Seven pairs in 14 random-matrix levels, with a separable coupling

A grain has 14 twofold levels at ε₁, …, ε₁₄ = 0, 1, 3, 4.3, 4.5, 5.1, 7.1, 8.3, 8.9, 9.7, 10.5, 10.7, 12.3, 13. With b_i† creating a pair in level i and n_i = b_i†b_i = 0 or 1, H = Σ 2ε_i n_i − Σ G_ij b_i†b_j, where G_ij = 0.8·ij/196. Bound the lowest energy E of 14 electrons that are all paired (3,432 states).

Bounds are rounded outwards (lower ones down, upper ones up). Gaps come from the printed numbers.

The best single filling of seven levels gives E ≤ 50 − 4/7 ≤ 49.4286. Second-order perturbation theory lowers that by 0.229²/2.34 + 0.257²/3.47 + 0.343²/6.81 + 0.286²/4.99 + … (49 terms) ≈ 0.230, to 49.199, which the bounds below show to be over E. ⟨H⟩ is linear in the positive matrix P_ij = ⟨b_i†b_j⟩ of trace 7, and a single pair's energies are ≥ −0.01, 1.97, 5.94, 8.45, …, so E ≥ 7·(−0.01) = −0.07. Yang's cap of 7·8/14 = 4 on P's eigenvalues gives E ≥ 4·(−0.01) + 3·1.97 ≥ 5.87.

Projected BCS gives E ≤ 49.0340 and diagonalization gives E ≤ 49.0220, a gain of 0.4066 on the single filling, and gaps are shares of that. Minimizing ⟨H⟩ under more and more conditions that every state obeys (⪰ 0 marks a Gram matrix) gives lower bounds:
(1) P ⪰ 0, ⟨n_i⟩ ≤ 1 and Σ⟨n_i⟩ = 7 (105 moments, 40 ms): E ≥ 44.3628, gap 1146%. This optimum has |P(1,2)| = 1.00, above √((1 − ⟨n₁⟩)(1 − ⟨n₂⟩)) = √((1 − 1.00)(1 − 1.00)), which (2) forbids.
(2) Holes, ⟨b_i b_j†⟩ ⪰ 0 (105 moments, 40 ms): E ≥ 49.0131, gap 2.2%.
(3) Positive density matrices for all 91 sets of two levels (196 moments, 0.3 s): E ≥ 49.0131, no gain to these digits.
(4) ⟨n_i n_j⟩ ⪰ 0 and Σ_j ⟨n_i n_j⟩ = 7⟨n_i⟩ (196 moments, 0.3 s): E ≥ 49.0142, gap 1.9%.
(5) The 28 matrices ⟨m b_i†b_j + (1 − m) b_j b_i†⟩ ⪰ 0, with m = n_k or 1 − n_k and i, j ≠ k (196 moments, 0.3 s): E ≥ 49.0142, no gain to these digits.
(6) Both halves of (5) separately, with Σ_(k≠i,j) ⟨n_k b_i†b_j⟩ = 6 P_ij for i ≠ j (1,288 moments, 2 s): E ≥ 49.0171, gap 1.2%.
At (5), dropping (2) gives 49.0132, (3) gives 49.0131 and (4) gives 49.0131.

Some of the moments at some of these optima (uncertified), beside the trial states':
optimum | (1) | (2) | (4) | (6) | projected BCS | diagonalization
⟨n₁⟩ | 1.00 | 1.00 | 1.00 | 1.00 | 1.00 | 1.00
⟨n₄⟩ | 1.00 | 1.00 | 1.00 | 1.00 | 1.00 | 1.00
⟨n₅⟩ | 1.00 | 0.99 | 0.99 | 0.99 | 0.99 | 0.99
⟨n₆⟩ | 1.00 | 0.99 | 0.99 | 0.99 | 0.99 | 0.99
⟨n₇⟩ | 0.52 | 0.91 | 0.91 | 0.91 | 0.92 | 0.91
⟨n₈⟩ | 0.12 | 0.04 | 0.04 | 0.04 | 0.03 | 0.04
⟨n₉⟩ | 0.09 | 0.03 | 0.03 | 0.02 | 0.02 | 0.02
⟨n₁₀⟩ | 0.07 | 0.02 | 0.02 | 0.02 | 0.02 | 0.02
⟨n₁₁⟩ | 0.06 | 0.01 | 0.01 | 0.01 | 0.01 | 0.01
⟨n₁₄⟩ | 0.04 | 0.01 | 0.01 | 0.01 | 0.01 | 0.01
P(7,1) | 0.72 | 0.002 | 0.002 | 0.002 | 0.002 | 0.002
P(7,6) | 0.72 | 0.04 | 0.03 | 0.03 | 0.03 | 0.03
P(7,8) | 0.25 | 0.17 | 0.18 | 0.17 | 0.15 | 0.17
P(7,9) | 0.22 | 0.14 | 0.14 | 0.14 | 0.12 | 0.13
P(7,14) | 0.14 | 0.07 | 0.07 | 0.07 | 0.07 | 0.07
P's top eigenvalue | 7.00 | 1.12 | 1.12 | 1.11 | 1.10 | 1.11

In all, E is 49.0171 to 49.0220, with the lower bound from step (6), whose own certificate isn't printed. Other sectors are bounded by separate runs of step (6) and of the trial states. A single electron added to level 8 blocks it and brings ε = 8.3, for an energy of 57.4244 to 57.4269, while 7 pairs have 49.0171 to 49.0220 and 8 have 64.8414 to 64.8655. The first minus the mean of the other two, an odd–even difference, is 0.4806 to 0.4977, so an unpaired electron in this level costs energy.